Temple's inequality for a quartic single well

(a) A particle on the line has H = −d²/dx² + V with V = 2x⁴ + x³/10 (ħ²/2m = 1). E₀ is its lowest energy. Enclose E₀ from the mean and variance of H in simple states, with a proved bound on the next level.
(b) As in (a), with V = 2x⁴ + 2x³.

Bounds are rounded outwards (lower ones down, upper ones up), and ρ is rounded down. Gaps and percentages come from the rounded numbers as printed.

(a) Let E₁ be the next level. The harmonic potential V₀ = 4x² has levels eₙ = 2(2n + 1). Since
  V − V₀ + 11/5 = 2x⁴ + x³/10 − 4x² + 11/5 = (x − 1)²[2(x + 41/40)² + 19/800] + (3/40)(x + 1)² ≥ 0
min–max gives E₁ ≥ 6 − 11/5 = 19/5.

If E₁ ≥ ρ, then (H − E₀)(H − ρ) ≥ 0, so a state of mean energy η < ρ and variance σ² gives Temple's bounds η − σ²/(ρ − η) ≤ E₀ ≤ η. Take ρ = 19/5.

For ψ = φ = e^(−x²), (H − 1)ψ = (2x⁴ + x³/10 − 4x² + 1)φ. Averaging over the normalized φ², x is Gaussian with mean 0 and variance 1/4, so ⟨x²⟩ = 1/4, ⟨x³⟩ = 0, ⟨x⁴⟩ = 3/16, ⟨x⁵⟩ = 0, ⟨x⁶⟩ = 15/64, ⟨x⁷⟩ = 0 and ⟨x⁸⟩ = 105/256. Then
  (ψ, (H − 1)ψ) = ⟨2x⁴ + x³/10 − 4x² + 1⟩ = 3/8 − 1 + 1 = 3/8
  ‖(H − 1)ψ‖² = ⟨4x⁸ + 2x⁷/5 − 1599x⁶/100 − 4x⁵/5 + 20x⁴ + x³/5 − 8x² + 1⟩ = 105/64 − 4797/1280 + 15/4 − 2 + 1 = 823/1280
so η = 1 + 3/8 = 11/8 and σ² = 823/1280 − (3/8)² = 643/1280. Thus E₀ ≥ 11/8 − (643/1280)/(19/5 − 11/8) = 3625/3104 > 1.167.

So 1.167 ≤ E₀ ≤ 1.375, a gap of 16% of the zero-point energy. Numerically (uncertified) E₀ ≈ 1.3354. On the same scale the lower bound misses it by 13%, and the upper by 3.0%. By Eckart's inequality this state has a squared overlap of at least (ρ − η)/(ρ − E₀) ≥ (97/40)/(19/5 − 1.167) ≥ 0.921 with the true one.

(b) The harmonic potential V₀ = 9x²/4 + 45x/32 has levels eₙ = (3/2)(2n + 1) − 225/1024. Since
  V − V₀ + 1 = 2x⁴ + 2x³ − 9x²/4 − 45x/32 + 1 = 2(x − 5/8)²(x + 9/8)² + x²/16 + 23/2048 ≥ 0
min–max gives E₁ ≥ 4383/1024 − 1 = 3359/1024.

Take ρ = 13/4.

For ψ = φ = e^(−(x + 1/4)²), (H − 1)ψ = (2x⁴ + 2x³ − 4x² − 2x + 3/4)φ. Averaging over the normalized φ², x is Gaussian with mean −1/4 and variance 1/4, so ⟨x⟩ = −1/4, ⟨x²⟩ = 5/16, ⟨x³⟩ = −13/64, ⟨x⁴⟩ = 73/256, ⟨x⁵⟩ = −281/1024, ⟨x⁶⟩ = 1741/4096, ⟨x⁷⟩ = −8485/16384 and ⟨x⁸⟩ = 57233/65536. Then
  (ψ, (H − 1)ψ) = ⟨2x⁴ + 2x³ − 4x² − 2x + 3/4⟩ = 73/128 − 13/32 − 5/4 + 1/2 + 3/4 = 21/128
  ‖(H − 1)ψ‖² = ⟨4x⁸ + 8x⁷ − 12x⁶ − 24x⁵ + 11x⁴ + 19x³ − 2x² − 3x + 9/16⟩ = 57233/16384 − 8485/2048 − 5223/1024 + 843/128 + 803/256 − 247/64 − 5/8 + 3/4 + 9/16 = 13113/16384
so η = 1 + 21/128 = 149/128 and σ² = 13113/16384 − (21/128)² = 99/128. Thus E₀ ≥ 149/128 − (99/128)/(13/4 − 149/128) = 9037/11392 > 0.79.

So 0.79 ≤ E₀ ≤ 1.17, a gap of 29% of the zero-point energy (1.29). Numerically (uncertified) E₀ ≈ 1.080. On the same scale the lower bound misses it by 22%, and the upper by 7.0%. By Eckart's inequality this state has a squared overlap of at least (ρ − η)/(ρ − E₀) ≥ (267/128)/(13/4 − 0.79) ≥ 0.84 with the true one.